Closed-form bounds for a C₁₇H₁₃ radical with three hexagons in the Hubbard model

The molecule is C₁₇H₁₃, with the SMILES [CH2]c1cccc2c1ccc1ccc(C=C)cc12. Its 17 carbons, numbered in that order, have one π orbital each, and the 19 bonds are 1–2–…–15, 16–17, 2–7, 6–17, 10–17 and 13–16. The Hamiltonian is H = −t Σ hᵢⱼ + U Σ nᵢ↑nᵢ↓, where hᵢⱼ = Σσ (c†ᵢσ cⱼσ + h.c.) hops along a bond. Here t = 1 and U = 2.4, so energies are in units of t.

We bracket E₀, the lowest energy of this finite lattice model with 17 π electrons, from the bond graph and its spectrum. Working figures are rounded, while bounds come from interval arithmetic.

Bounds are rounded outwards (lower ones down, upper ones up), and working figures to the nearest. Gaps and percentages come from the printed bounds.

The graph is bipartite, with the nine atoms 1, 3, 5, 7, 9, 11, 13, 15 and 17 on one sublattice and eight on the other, so by Lieb's theorem the ground state has spin 1/2. Its adjacency matrix A has one zero eigenvalue, and the others are ±x, where y = x² solves y⁸ − 19y⁷ + 144y⁶ − 566y⁵ + 1256y⁴ − 1601y³ + 1135y² − 405y + 55 = 0. So x = 2.4718, 2.0883, 1.6878, 1.4585, 1.2565, 1, 0.7963 and 0.5833. Dropping the repulsion gives E₀ ≥ −2Σx ≥ −22.686.

Langer and Mattis's bound splits H − 10.2 by spin, into two copies of Tσ + 0.6Σsᵢ(nᵢσ − ½), where Tσ is one spin's hopping and sᵢ = 2nᵢ,−σ − 1 = ±1 is conserved. With s the diagonal matrix of those signs, each is at least −½tr√(A² + 0.36 − 0.6(As + sA)). Changing sign on one sublattice reverses only the last term, so by concavity it can be dropped:
E₀ ≥ 10.2 − tr√(A² + 0.36) ≈ 10.2 − 2(2.5436 + 2.1728 + 1.7913 + 1.5771 + 1.3924 + 1.1662 + 0.9970 + 0.8368) − 0.6 = −15.3544, and the certified bound is E₀ ≥ −15.355.

Counting closed walks avoids the eigenvalues. From tr A² = 38, Jensen's inequality gives E₀ ≥ 10.2 − 17√(38/17 + 0.36) ≥ −17.187. The graph has 19 bonds, 27 two-bond paths, 38 three-bond paths, six three-armed stars and three 6-cycles, so tr A⁴ = 2×19 + 4×27 = 146 and tr A⁶ = 2×19 + 12×27 + 6×38 + 12×6 + 12×3 = 698. The Gauss rule with these moments of y = x² has nodes at the roots of 173y² − 1053y + 868, 0.9831 and 5.1036, with weights 11.8338 and 5.1662. It can only overestimate √(y + 0.36), whose fourth derivative is negative, so E₀ ≥ −15.591, which recovers 87% of the 1.832 that Jensen lost.

For upper bounds, let the two spins fill the negative levels of −A with opposite staggered potentials ±Δ. At Δ = 0.5, with ω = √(x² + Δ²), each eigenvalue ±x contributes −x²/ω to the hopping energy and Δ/ω to the total staggered moment.

x | eigenvalues | ω | x²/ω | Δ/ω
2.4718 | 2 | 2.5219 | 2.4227 | 0.1983
2.0883 | 2 | 2.1473 | 2.0309 | 0.2329
1.6878 | 2 | 1.7603 | 1.6183 | 0.2840
1.4585 | 2 | 1.5418 | 1.3797 | 0.3243
1.2565 | 2 | 1.3523 | 1.1675 | 0.3697
1.0000 | 2 | 1.1180 | 0.8945 | 0.4472
0.7963 | 2 | 0.9403 | 0.6744 | 0.5317
0.5833 | 2 | 0.7683 | 0.4428 | 0.6508
0.0000 | 1 | 0.5000 | 0.0000 | 1.0000

The hopping energy is −21.2616, and the moment per atom is m = 0.41634. Each atom's double occupancy is (1 − mᵢ²)/4, and uneven moments only lower the total, so this spin-density wave's repulsion is at most 10.2(1 − m²) ≈ 8.4319, and E₀ ≤ −12.829. A self-consistent unrestricted determinant reaches −12.927, with |n↑ − n↓| = 0.75 (1), 0.60 (15), 0.46 (14), 0.44 (3), 0.42 (5), 0.41 (16), 0.39 (9), 0.38 (8), 0.37 (11), 0.36 (4, 12), 0.33 (2), 0.30 (7, 13), 0.29 (6), 0.27 (17) and 0.26 (10) on the atoms in brackets.

A product of singlets puts the six-electron ground state on the hexagons {2, 3, 4, 5, 6, 7} and {10, 11, 12, 13, 16, 17} (at most −4.9928 each) and the two-electron one on 8–9 and 14–15 (1.2 − √5.44 = −1.1324 each), and leaves one electron on atom 1. The other five bonds average to zero, so E₀ ≤ −12.250.

With the unrestricted determinant, −15.355 ≤ E₀ ≤ −12.927, a gap of 19% of that state's binding energy from separate atoms. The ground state is also a trial state at any other U′, with energy E₀ + (U′ − 2.4)D, where D = Σ⟨nᵢ↑nᵢ↓⟩. Langer and Mattis's bound is −22.686 at U′ = 0 and −8.800 at U′ = 7, so (−8.800 + 12.927)/4.6 ≤ D ≤ (−12.927 + 22.686)/2.4. The mean double occupancy D/17 therefore lies between 0.052 and 0.240.